The saturation field of the spin-(1, ½, 1) Heisenberg diamond chain with bonds between its nodes

Each cell n ∈ ℤ has spins aₙ, bₙ and cₙ of lengths 1, ½ and 1 (ħ = 1), and

H = H₀ − h Sᶻ_total, with H₀ = Σₙ [aₙ·bₙ + aₙ·cₙ + bₙ·aₙ₊₁ + cₙ·aₙ₊₁ + 2 bₙ·cₙ + aₙ·aₙ₊₁].

Bracket h_sat, the least h at which the polarized state is a ground state.

Upper bounds are rounded up, after adding a tiny safety margin.

The polarized state has ⟨H₀⟩ = 2 × 1/2 + 3 × 1 + 2 × 1/2 = 5 per cell. A magnon (one spin lowered by a step) of momentum k costs an eigenvalue of h + T, where the Hermitian matrix T has

T_aa = −5 + 2 cos k, T_bb = −4, T_cc = −3, T_ab = 0.5√2 (1 + e^(−ik)), T_ac = 1 + e^(−ik), T_bc = √2.

With u = cos k, det(h + T) = (h − 5)(h² + 2uh − 7h − 7u + 7). This is h(h − 5)² at k = 0 and (h − 2)(h − 5)(h − 7) at k = π. Over all k, the largest root in h occurs at k = π. Below it a magnon lowers the energy, so h_sat ≥ h₁ = 7, where det(h + T) = 14(u + 1).

For each spin let ν = s − Sᶻ and β = S⁺/√(2s). Then, summing the quadratic form over sites, H = const + β†(h + T)β + V, with

V = Σₙ [ν(aₙ)ν(bₙ) + ν(aₙ)ν(cₙ) + ν(bₙ)ν(aₙ₊₁) + ν(cₙ)ν(aₙ₊₁) + 2 ν(bₙ)ν(cₙ) + ν(aₙ)ν(aₙ₊₁) + (h − 5) ν(aₙ)(ν(aₙ) − 1)/2 + (h − 3) ν(cₙ)(ν(cₙ) − 1)/2].

At h = 7, with |A|² = A†A, β†(h + T)β = Σₙ [(1/12) |a⁺ₙ + 6b⁺ₙ + 2c⁺ₙ + a⁺ₙ₊₁|² + (1/15) |a⁺ₙ + 5c⁺ₙ + a⁺ₙ₊₁|² + (7/20) |a⁺ₙ + a⁺ₙ₊₁|²]. Every part is nonnegative at h₁, so h_sat = h₁ exactly.

For comparison, H is the sum of the translates of

K = a₁·b₁ + a₁·c₁ + b₁·a₂ + c₁·a₂ + 2 b₁·c₁ + a₁·a₂ − h[(1/2) (aᶻ₁ + aᶻ₂) + bᶻ₁ + cᶻ₁],

whose polarized state lies below all its states with 1, 2, 3 and 4 magnons beyond h ≈ 7.00000, 6.000, 4.593 and 3.482 respectively (no larger number needs more than the highest of these), so h_sat ≤ 7.00001.

With coupling g on aₙ·bₙ + aₙ·cₙ + bₙ·aₙ₊₁ + cₙ·aₙ₊₁ + aₙ·aₙ₊₁, the cluster a₁…c₂ confirms each h₁ as h_sat to 0.00001:

g | h₁ | reached at
−1 | 1 | every k
0.25 | 3.5 | every k
0.5 | 4 | every k
1.5 | 10.5 | k = π
2 | 14 | k = π
3 | 21 | k = π